Beyond T2 with three-electron density matrices: singlet ozone (O₃) with O–O at 2.1 Å, (6e, 6o)

The model geometry, chosen for the singlet, is C2v, with these bond lengths in Å: O1–O2, O2–O3 1.23. Angle: O1–O2–O3 119°. From there O1–O2 and O2–O3 are set to 2.1 Å, the pieces moving rigidly. H is the Coulomb Hamiltonian of 6 electrons in the 6 natural orbitals of a ¹A₁ CASSCF/def2-SVP solution, with 9 inner orbitals (5 a₁, 1 b₁, 3 b₂) kept full. This finite model is defined by its integrals in double precision, and its lower bounds say nothing about the continuum.

Orbitals (C2v labels; main atomic weights):
1 (b₂): σ(O–O); O1/O3 2p 51%, O2 2p 49%
2 (a₁): σ(O–O); O2 2p 51%, O1/O3 2p 49%
3 (a₂), 4 (b₁): nonbonding π; O1/O3 2p 100%
5 (a₁): σ*(O–O); O1/O3 2p 50%, O2 2p 49%
6 (b₂): σ*(O–O); O2 2p 50%, O1/O3 2p 50%

The determinant Φ with occupations |222000⟩ lies at −223.4293 hartree. E is H's lowest singlet eigenvalue, in millihartree (mEh) from there, and −E will be called the correlation energy. How much of the gap that the two-electron conditions leave do the four three-electron conditions close, and which of them matter?

Energy bounds are rounded outwards (lower ones down, upper ones up). The gaps and percentages that follow come from the printed numbers, except the last sentence's shares, which are rounded to add up to 100%.

⟨H⟩ is linear in the one- and two-electron density matrices (the moments), so its minimum under conditions that every state obeys is a lower bound, here certified in interval arithmetic. The minimizing moments are called the optimum. With annihilators a, occupations n = a†a and their total N, ⟨B†B⟩ ≥ 0 for any linear combination B of monomials aa (D), a†a† (Q) or a†a (G). For aaa (T1) or a†aa (T2), the three-electron terms cancel in ⟨B†B + BB†⟩ ≥ 0. The moments are spin-invariant, and obey the sum rules ⟨X(N − 6)⟩ = ⟨XS_z⟩ = 0 for X = 1 or a†a.

Full CI (52 ¹A₁ functions) gives a state Ψ with the leading weights |222000⟩ 0.182, |220200⟩ 0.178, |112011⟩ 0.071, |110211⟩ 0.069, |211101⟩ 0.069, |121110⟩ 0.068. With such a weight, Φ may lie well above the Hartree–Fock determinant, which would make relative gaps look smaller. Ψ proves E ≤ −713.7419 and is numerically exact, so a lower bound's gap to that is its own slack. With two-electron moments alone:
conditions | E ≥ | gap | gap over −E | seconds
DQG | −731.27 | 17.5281 | 2.5% | 0.1
DQG+T1 | −715.260 | 1.5181 | 0.21% | 0.2
DQG+T1+T2 | −714.258 | 0.5161 | 0.072% | 0.7

T1 and T2 each ask only that a sum of two squares be positive. With three-electron moments as further unknowns, each square can be held positive alone: ⟨B†B⟩ ≥ 0 for B of type aaa (D3) and a†a†a† (Q3), which add up to T1, and a†aa (E3) and a†a†a (F3), which add up to T2. The sum rules, now also with X = a†a†aa, tie the 20 electron triples to the 15 pairs. The unknowns grow from 117 to 827, and the new conditions are matrices of these sizes, by spatial symmetry.
operators | a₁ | a₂ | b₁ | b₂
D3, Q3, spin 1/2 | 18 | 17 | 17 | 18
D3, Q3, spin 3/2 | 4 | 6 | 6 | 4
E3, F3, spin 1/2 | 56 | 52 | 52 | 56
E3, F3, spin 3/2 | 22 | 23 | 23 | 22

Each line below adds some of them to DQG+T1+T2. An eigenvalue is the least value of a condition's mean square over B with coefficients of norm 1, and the last column has those below −10⁻⁵ of the conditions left out, at the optimum found. That optimum is uncertified. Its three-electron moments do not enter ⟨H⟩ and need not be unique, so one violated inequality can sometimes be mended at no cost, even where the whole condition cannot.
added | E ≥ | gap over −E | share of the DQG+T1+T2 gap closed | seconds | eigenvalues
D3 and Q3 | −714.229 | 0.068% | 5.6% | 2.0 | E3 −0.038, F3 −0.037
E3 | −713.7717 | 0.0042% | 94% | 1.9 | D3 −0.00016, Q3 −0.00039, F3 −0.00052
F3 | −713.7680 | 0.0037% | 95% | 1.5 | D3 −0.00049, Q3 −0.00008, E3 −0.00048
E3 and F3 | −713.7504 | 0.0012% | 98% | 2.0 | D3 −0.00002, Q3 −0.00002
all four | −713.7501 | 0.0011% | 98% | 2.4 | –

With D3 and Q3, the optimum violates E3, for example on orbitals 3, 4 [nonbonding π] and 5 [σ*(O–O)]. Take B₁ = a†₄↑a₅↑a₃↑, B₂ = a†₃↓a₅↑a₄↓, B₃ = a†₄↓a₅↑a₃↓ and B₄ = a†₃↑a₅↑a₄↑, with B₁†B₄ = B₂†B₃ = 0.
rounded mean of | Ψ | optimum
B₁†B₁ = n₃↑(1−n₄↑)n₅↑ = n₃↑n₅↑ − n₃↑n₄↑n₅↑ | 0.1340 | 0.1278
B₂†B₂ = (1−n₃↓)n₄↓n₅↑ | 0.1319 | 0.1269
B₃†B₃ = n₃↓(1−n₄↓)n₅↑ | 0.1339 | 0.1267
B₄†B₄ = (1−n₃↑)n₄↑n₅↑ | 0.1318 | 0.1256
B₁†B₂ = n₅↑a†₃↑a†₃↓a₄↓a₄↑ | −0.1135 | −0.1104
B₁†B₃ = −n₅↑a†₃↑a†₄↓a₄↑a₃↓ | −0.0194 | −0.0218
B₂†B₄ = −n₅↑a†₃↑a†₄↓a₄↑a₃↓ | −0.0194 | −0.0218
B₃†B₄ = n₅↑a†₃↑a†₃↓a₄↓a₄↑ | −0.1135 | −0.1104
For B = B₁ + B₂ + B₃ + B₄, the last column gives ⟨B†B⟩ = 0.1278 + 0.1269 + 0.1267 + 0.1256 − 2×0.1104 − 2×0.0218 − 2×0.0218 − 2×0.1104 = −0.0218, against 0.0000 in Ψ. T2 lets this pass, because the optimum's ⟨BB†⟩ is just large enough to make up for it. Imposing this 4×4 block alone gains next to nothing.

With E3, the optimum violates F3, for example on orbitals 1, 2 [σ(O–O)], 4 [nonbonding π] and 5, 6 [σ*(O–O)]. Take B₁ = a†₆↑a†₆↓a₄↓, B₂ = a†₅↑a†₅↓a₄↓, B₃ = a†₂↑a†₂↓a₄↓ and B₄ = a†₁↑a†₁↓a₄↓.
rounded mean of | Ψ | optimum
B₁†B₁ = n₄↓(1−n₆↑)(1−n₆↓) = n₄↓ − n₄↓n₆↑ − n₄↓n₆↓ + n₄↓n₆↑n₆↓ | 0.277063 | 0.275873
B₂†B₂ = n₄↓(1−n₅↑)(1−n₅↓) | 0.257485 | 0.256141
B₃†B₃ = (1−n₂↑)(1−n₂↓)n₄↓ | 0.101638 | 0.101019
B₄†B₄ = (1−n₁↑)(1−n₁↓)n₄↓ | 0.081795 | 0.081400
B₁†B₂ = n₄↓a†₅↑a†₅↓a₆↓a₆↑ | 0.011777 | 0.012219
B₁†B₃ = n₄↓a†₂↑a†₂↓a₆↓a₆↑ | −0.052303 | −0.052231
B₁†B₄ = n₄↓a†₁↑a†₁↓a₆↓a₆↑ | −0.110585 | −0.110433
B₂†B₃ = n₄↓a†₂↑a†₂↓a₅↓a₅↑ | −0.122352 | −0.122102
B₂†B₄ = n₄↓a†₁↑a†₁↓a₅↓a₅↑ | −0.053804 | −0.053755
B₃†B₄ = n₄↓a†₁↑a†₁↓a₂↓a₂↑ | 0.012119 | 0.012498
For B = 8B₁ + 9B₂ + 13B₃ + 15B₄, the last column gives ⟨B†B⟩ = 64×0.275873 + 81×0.256141 + 169×0.101019 + 225×0.081400 + 144×0.012219 − 208×0.052231 − 240×0.110433 − 234×0.122102 − 270×0.053755 + 390×0.012498 = −0.029426, against 0.014440 in Ψ. T2 lets this pass, because the optimum's ⟨BB†⟩ is about 46, which makes up for it. Imposing this 4×4 block alone gains next to nothing.

With F3, the optimum violates D3, for example on orbitals 1, 2 [σ(O–O)], 4 [nonbonding π] and 5, 6 [σ*(O–O)]. Take B₁ = a₄↑a₁↓a₁↑, B₂ = a₄↑a₂↓a₂↑, B₃ = a₅↓a₅↑a₄↑ and B₄ = a₆↓a₆↑a₄↑.
rounded mean of | Ψ | optimum
B₁†B₁ = n₁↑n₁↓n₄↑ | 0.27769 | 0.27707
B₂†B₂ = n₂↑n₂↓n₄↑ | 0.25655 | 0.25579
B₃†B₃ = n₄↑n₅↑n₅↓ | 0.10229 | 0.10204
B₄†B₄ = n₄↑n₆↑n₆↓ | 0.08145 | 0.08121
B₁†B₂ = n₄↑a†₁↑a†₁↓a₂↓a₂↑ | 0.01212 | 0.01202
B₁†B₃ = n₄↑a†₁↑a†₁↓a₅↓a₅↑ | −0.05380 | −0.05356
B₁†B₄ = n₄↑a†₁↑a†₁↓a₆↓a₆↑ | −0.11058 | −0.11048
B₂†B₃ = n₄↑a†₂↑a†₂↓a₅↓a₅↑ | −0.12235 | −0.12201
B₂†B₄ = n₄↑a†₂↑a†₂↓a₆↓a₆↑ | −0.05230 | −0.05215
B₃†B₄ = n₄↑a†₅↑a†₅↓a₆↓a₆↑ | 0.01178 | 0.01136
For B = 6B₁ + 7B₂ + 10B₃ + 11B₄, the last column gives ⟨B†B⟩ = 36×0.27707 + 49×0.25579 + 100×0.10204 + 121×0.08121 + 84×0.01202 − 120×0.05356 − 132×0.11048 − 140×0.12201 − 154×0.05215 + 220×0.01136 = −0.07554, against 0.02616 in Ψ. T1 lets this pass, because the optimum's ⟨BB†⟩ is about 25, which makes up for it. Imposing this 4×4 block alone gains next to nothing.

The optima can be compared with Ψ. In this selection, n with no arrow counts both spins, and S is an orbital's spin.
rounded mean of | Ψ | all four | DQG+T1+T2 | DQG
n₁ | 1.396 | 1.396 | 1.399 | 1.463
n₂ | 1.313 | 1.313 | 1.317 | 1.371
n₃ | 1.007 | 1.008 | 1.019 | 1.017
n₄ | 0.993 | 0.992 | 0.981 | 0.983
n₅ | 0.687 | 0.686 | 0.683 | 0.629
n₆ | 0.605 | 0.605 | 0.601 | 0.537
a†₄↑a†₄↓a₃↓a₃↑ | −0.364 | −0.365 | −0.365 | −0.471
a†₅↑a†₅↓a₂↓a₂↑ | −0.247 | −0.248 | −0.253 | −0.314
a†₆↑a†₆↓a₁↓a₁↑ | −0.223 | −0.224 | −0.231 | −0.319
S₅·S₆ | −0.084 | −0.084 | −0.085 | −0.136
S₁·S₂ | −0.084 | −0.084 | −0.085 | −0.137

So −713.7501 ≤ E ≤ −713.7419. The three-electron conditions divide the gap by about 0.5161/0.0082 = 63, for 3.4 times the run time. What is left is the sum of the certificate's squares in Ψ. In the one found, before rounding, F3 holds 58%, E3 holds 40% and the others 2%.